The third D level of four bosons on a centre of charge 4, by projecting the repulsion

Four identical spinless bosons of unit mass and charge −1 move around a fixed charge Z = 4. In the continuum and in atomic units, H = Σᵢ(pᵢ²/2 − 4/rᵢ) + Σᵢ<ⱼ 1/rᵢⱼ. The sector D has L = 2 and even parity, with multiplets at E₁ ≤ E₂ ≤ …. Enclose E₃.

Bounds and ranges are rounded outwards (lower ends down, upper ends up), with levels without repulsion and the blocks' levels rounded down. The shares kept and each step's gap come from the printed numbers.

Without repulsion the orbitals lie at −8/n², and D begins with 1s³3d at −24.889; 1s³4d at −24.5; 1s³5d at −24.32; 1s³6d at −24.223. So E₃ ≥ −24.32. As Z → ∞ the third level becomes 1s³5d. The hydrogenic Slater integrals of 1s³5d, in units of Z, are F⁰ = 5/8 for 1s²; F⁰ = 402821/10077696, G² = 99875/272097792 for 1s5d.

For a projector P on pair functions, Cauchy–Schwarz gives 1/r₁₂ ≥ P(P r₁₂ P)⁻¹P (Bazley). With a single function this replaces ⟨1/r₁₂⟩ by 1/⟨r₁₂⟩. At Z = 4 the six pairs of 1s³5d D are:
pair | number | ⟨1/r₁₂⟩ | ⟨r₁₂⟩ | share kept
1s² S | 3 | F⁰ = 2.500 | 0.5469 | 73%
1s5d D | 3 | F⁰ + G²/5 = 0.1602 | 8.635 | 72%
Summed over pairs, that keeps 5.83 of a repulsion of 7.98.

Let P cover all pairs from 1s, 3d–5d, so that a boson outside this set feels no repulsion. Lower all omitted orbitals of each l to the first of them, written for instance ≥6d (Fox). This comparison Hamiltonian splits into blocks. The inner block, with all four in the set, has 110 states, starting at −18.565, −18.459 and −18.006. The others have infinitely degenerate levels. Here are the lowest few, one for each symmetry of the core, which is named by its largest component:
1s³ S + ≥6d: −18.515 − 8/36 ≥ −18.738
1s² S + ≥2p, ≥2p: −14.172 − 8/4 − 8/4 ≥ −18.172
1s²4d D + ≥2s: −14.397 − 8/4 ≥ −16.397
The first undercuts −18.006, so E₃ ≥ −18.738.

Next we add hydrogenic shells or compact orbitals r^(l+j) exp(−8r), j = 0, 1, …, whose one-boson levels are also replaced by lower bounds. Compact (1,1) means one s and one p in all. At each step E₃ lies above the lesser of the two block columns, and below full CI in the same orbitals, all verified in interval arithmetic. Gaps are relative to 7.010, the best CI energy's rise above −24.32, and times leave out the integrals and the other moves.
step | added | states | inner block's third level | lowest other block | CI | gap | seconds | other moves tried, and their gaps
1 | 1s, 3d–5d | 110 | −18.006 | S + ≥6d at −18.738 | −15.679 | 44% | 0.2 | –
2 | compact (1,1) | 203 | −17.384 | S + ≥6d at −18.112 | −15.962 | 31% | 0.2 | 6d–7d: 31%
3 | 6d–7d | 899 | −17.875 | S + ≥8d at −18.014 | −16.760 | 18% | 0.3 | compact (2,2,1): 21%
4 | compact (2,2,1) | 2322 | −17.548 | S + ≥2p, ≥2p at −17.740 | −17.078 | 9.4% | 0.7 | 8d–9d: 17%
5 | compact (3,3,2,1) | 6727 | −17.422 | S + ≥2p, ≥2p at −17.704 | −17.208 | 7.1% | 1.9 | 2p, 8d–9d: 7.4%
6 | 2p, 8d–9d | 15507 | −17.452 | S + ≥10d at −17.514 | −17.249 | 3.8% | 3.3 | –
7 | compact (5,4,3,2) | 34816 | −17.403 | S + ≥10d at −17.465 | −17.307 | 2.3% | 8.9 | 10d–11d: 3.4%
8 | 10d | 43537 | −17.405 | S + ≥11d at −17.452 | −17.310 | 2.0% | 13 | –
Step 3 moves the limiting block's ≥6d to ≥8d, worth 8(1/36 − 1/64) = 0.0972, and the bound, now set by S + ≥8d, gains 0.098. Step 6 moves the limiting block's ≥2p to ≥3p for two bosons, worth 8(1/4 − 1/9 + 1/4 − 1/9) = 2.22, and the bound, now set by S + ≥10d, gains 0.190. The block S + ≥11d still limits the last step. Further shells weren't added, within the limits set on the ladder. Thus −17.452 ≤ E₃ ≤ −17.310, from step 8.

These diagnostics are uncertified, and use unrounded values. The last CI state's repulsion of 6.07 comes mainly from the pair symmetries below. The fourth column is the share that the projection misses in each step's own CI state, or a dash if that has no such pairs. The last is how far the third inner level, whichever state that then is, falls if this symmetry's repulsion is dropped.
symmetry | pairs | repulsion | missed at steps 1–8 | fall
S | 2.99 | 5.92 | 27%, 6.7%, 6.7%, 2.7%, 1.8%, 1.8%, 1.4%, 1.4% | 6.62
D | 2.99 | 0.131 | 21%, 22%, 1.5%, 1.6%, 1.6%, 0.36%, 0.36%, 0.19% | 0.300
P° | 0.01 | 0.0135 | –, 21%, 21%, 7.1%, 3.5%, 3.4%, 2.6%, 2.6% | 0.0156
In all 0.083 is missed, 99% of it in S pairs, against a last gap of 0.142 that includes a drop of 0.047 to the block S + ≥11d. Traces aside, the CI state (in brackets, the inner block's) has 2.993 (2.994) s, 0.006 (0.006) p and 1.000 (1.000) d bosons, and in unscreened orbitals it includes 41% (39%) 1s³9d, 22% (22%) 1s³8d, 11% (11%) 1s³6d and 9.6% (11%) 1s³10d.

The D continuum starts at the lowest S level of three bosons, which a separate calculation puts in [−17.30, −17.29]. So E₃ is bound by 0.01 to 0.17. Step 8's other eigenvalues put E₁ in [−17.452, −17.345] and E₂ in [−17.452, −17.321]. With the inner block's next level in place of its third, the best step gives only E₄ ≥ −17.452, which proves no gap above E₃.

Beyond first order, Δ = E₃ + (38/25)Z² − 1.99513Z lies in [−1.113, −0.970]. Projection and CI at other charges give:
Z = 6 (1s, 3d–9d, 4f + 14 compact): E₃ in [−43.889, −43.724], Δ in [−1.140, −0.974]
Z = 10 (1s, 3d–7d + 25 compact): E₃ in [−133.251, −133.025], Δ in [−1.203, −0.976]